The mixture A₄B in a two-dimensional trap, with Gaussian forces

Four bosons A of mass 1 and one particle B of mass 4 move in ℝ², each with p²/2m + ½mx² (ħ = ω = 1). A pair at distance r has V = 0.5 exp(−r²/4) for AA and V = exp(−r²/4) for AB. E is the ground-state energy.

Bounds, including those on the pairs' levels, are rounded outwards (lower ones down, upper ones up). The gap and percentages come from the printed numbers.

The total mass is 4 + 4 = 8. Post's identity makes H − 1 a sum of pair terms ½wp² + ½kr² + V, with k = mm′/8 and w = (m + m′)²/(8mm′). Bazley's projection certifies their levels.
pair | number | k | w | √(wk) | first order | level ≥
AA | 6 | 1/8 | 1/2 | 0.2500 | 0.2500 + 0.3333 | 0.5511
AB | 4 | 1/2 | 25/32 | 0.6250 | 0.6250 + 0.7619 | 1.3541
So E ≥ 1 + 6 × 0.5511 + 4 × 1.3541 = 9.7230.

The internal kinetic energy of A₄ can be reshared, since any normalized mix of pᵢ − P/N, pⱼ − P′/N′ and two species' relative momentum is conjugate to r, with P and P′ their total momenta. A share s from N bosons of total mass M gives like pairs w = 4s/M, and n unlike pairs √w = Σ√(s(N − 1)²/Mn) + √((M + M′)²/8MM′n). A gives 0.41 (was 1/2) to AA and 0.59 (was 1/2) to AB (0.21 s to optimize).
pair | w, rounded down | √(wk) | first order | level ≥
AA | 0.41 × 1 ≥ 0.41000 | 0.2264 | 0.2264 + 0.3442 | 0.5365
AB | [√(0.59 × 9/16) + √(1/8)]² ≥ 0.86422 | 0.6574 | 0.6574 + 0.7526 | 1.3774
Now E ≥ 1 + 6 × 0.5365 + 4 × 1.3774 = 9.7286.

From above take exp(−½Σar²), with a = 0.075 for AA and 0.36 for AB. A pair has ⟨r²⟩ = R and ⟨exp(−r²/4)⟩ = (1 + R/4)^(−1), where R is its resistance in a network of conductances a. Modes within A have stiffness 4 × 0.075 + 1 × 0.36 = 0.66. Energies are rounded up.
pair | R | (1/2)a(1/m + 1/m′) | (1/2)kR | ⟨V⟩ | all such pairs
AA | 2/0.66 ≈ 3.0303 | 0.07500 | 0.18940 | 0.28449 | 3.29334
AB | (3/4)/0.66 + 1/1.440 ≈ 1.83081 | 0.22500 | 0.45771 | 0.68602 | 5.47492
With the centre of mass, E ≤ 9.7683.

So 9.7286 ≤ E ≤ 9.7683. The gap 0.0397 is 0.89% of the trial state's Σ|⟨V⟩| = 4.45, and resharing closed 12% of Post's. Gaussians of the unrounded widths overshoot the reshared levels by totals of 0.0302 for AA and 0.0094 for AB, leaving 0.0001 for the trial state's extra kinetic energy and rounding.

Changing only AB gives:
V for AB | A's share to AB | Post | reshared | upper
−exp(−r²/4) | 0.88 | 3.666 | 3.866 | 3.911
0.5 exp(−r²/4) | 0.7 | 8.300 | 8.334 | 8.368
2 exp(−r²/4) | 0.36 | 12.261 | 12.273 | 12.400